A two-dimensional donor in a disc with a magnetic field, a flux line and a Robin wall: local-energy bounds

In effective atomic units, H = ½(−i∇ + A)² − 2/r acts in the 2D continuum region r < 1.5, with ∂ψ/∂r = −0.25ψ at r = 1.5. The vector potential A_φ = ½r + 0.25/r describes a uniform field B = 1 and a line of 0.25 flux quanta at the centre. States go as e^(imφ). The wave function is regular at r = 0. Bound E, the lowest level with m = −1, from both sides. Levels are counted within that sector.

Bounds are rounded outwards (lower ones down, upper ones up). Gaps come from the printed numbers.

Here ½(m/r + A_φ)² = (9/32)/r² − 0.375 + 0.125r², so the kinetic energy has angular momentum 3/4.

Put r = 1.5x and write the radial function as r^(3/4) f(x). On 0 < x < 1,
  Hf = [−64x f″ − 160f′ − (384 + 108x − 81x³)f]/(288x).
The boundary condition is f′(1) = −(9/8)f(1). If f > 0 inside, E lies between the extremes of the local energy e = Hf/f (Barta). For e to stay finite, f needs f′(0) = −(12/5)f(0) (the cusp).

For f = a₀ + a₁x + a₂x² that means 12a₀ + 5a₁ = 0 and 9a₀ + 17a₁ + 25a₂ = 0, so f = 125 − 300x + 159x². It has a zero between 0 and 3/4, since f(3/4) = −169/16, and gives no bound.

Degree 3 allows:
  f = 45 − 108x + 114x² − 43x³,
  f′ = −108 + 228x − 129x²,
  f″ = 228 − 258x,
  288x·Hf = −14460x + 5040x² + 7845x³ − 4104x⁴ + 9234x⁵ − 3483x⁶,
  e = (−4820 + 1680x + 2615x² − 1368x³ + 3078x⁴ − 1161x⁵)/(4320 − 10368x + 10944x² − 4128x³).
Expand both polynomials in x^j(1 − x)^(5 − j):
j | numerator | denominator | ratio
0 | −4820 | 4320 | −1.12
1 | −22420 | 11232 | −2.00
2 | −38865 | 12672 | −3.07
3 | −31643 | 9696 | −3.26
4 | −9193 | 4704 | −1.95
5 | 24 | 768 | 0.03
The denominators are positive, so f has no other zero and e is a weighted mean of the ratios. Rows 3 and 5, rounded outwards, prove −3.27 ≤ E ≤ 0.04. Subdivision sharpens that to −2.51 ≤ E ≤ 0.04, with e least near x = 0.56.

Degree 5 does better:
  f = 60 − 144x + 177x² − 133x³ + 60x⁴ − 12x⁵,
  f′ = −144 + 354x − 399x² + 240x³ − 60x⁴,
  f″ = 354 − 798x + 720x² − 240x³,
  288x·Hf = −30480x + 62496x² − 47664x³ + 4620x⁴ + 12465x⁵ − 9477x⁶ + 4860x⁷ − 972x⁸,
  e = (−10160 + 20832x − 15888x² + 1540x³ + 4155x⁴ − 3159x⁵ + 1620x⁶ − 324x⁷)/(5760 − 13824x + 16992x² − 12768x³ + 5760x⁴ − 1152x⁵).
Expand both polynomials in x^j(1 − x)^(7 − j):
j | numerator | denominator | ratio
0 | −10160 | 5760 | −1.764
1 | −50288 | 26496 | −1.898
2 | −104256 | 55008 | −1.895
3 | −121020 | 66432 | −1.822
4 | −87525 | 49728 | −1.760
5 | −41214 | 23040 | −1.789
6 | −11641 | 6240 | −1.866
7 | −1384 | 768 | −1.802
Rows 1 and 4 prove −1.898 ≤ E ≤ −1.760. Subdivision sharpens that to −1.856 ≤ E ≤ −1.763, with e least near x = 0.30.

The next level in the sector is Δ ≈ 3.66 higher. Polynomials fitted to flatten e about a numerical solution's energy, checked exactly, give:
degree | lower | upper | gap/Δ | seconds
4 | −1.97 | −1.64 | 0.090 | 0.007
6 | −1.8292 | −1.8219 | 0.0020 | 0.01
8 | −1.825662 | −1.825569 | 2.5e-5 | 0.01
10 | −1.82561627 | −1.82561540 | 2.4e-7 | 0.02

At E ≈ −1.826 the eigenfunction's series begins 1 − 2.4x + 2.99x² − 2.49x³ + 1.62x⁴ − 0.893x⁵, and f/60 begins 1 − 2.4x + 2.95x² − 2.22x³ + x⁴ − 0.2x⁵. The printed f of degree 5 has ⟨r⟩ ≈ 0.9207, against 0.9184 for the eigenfunction (both uncertified). Its bounds are 0.025 Δ apart, while its mean energy is only 1.3e-5 Δ above E (from unrounded values).

Local-energy bounds on the lowest level at five values of m:
m | lower | upper
1 | 0.0851 | 0.0852
0 | −3.4581 | −3.4580
−1 | −1.8257 | −1.8256
−2 | −0.5725 | −0.5724
−3 | 0.8470 | 0.8471
So E lies above the lowest level of m = 0, and below every level of m = 1, −2 and −3.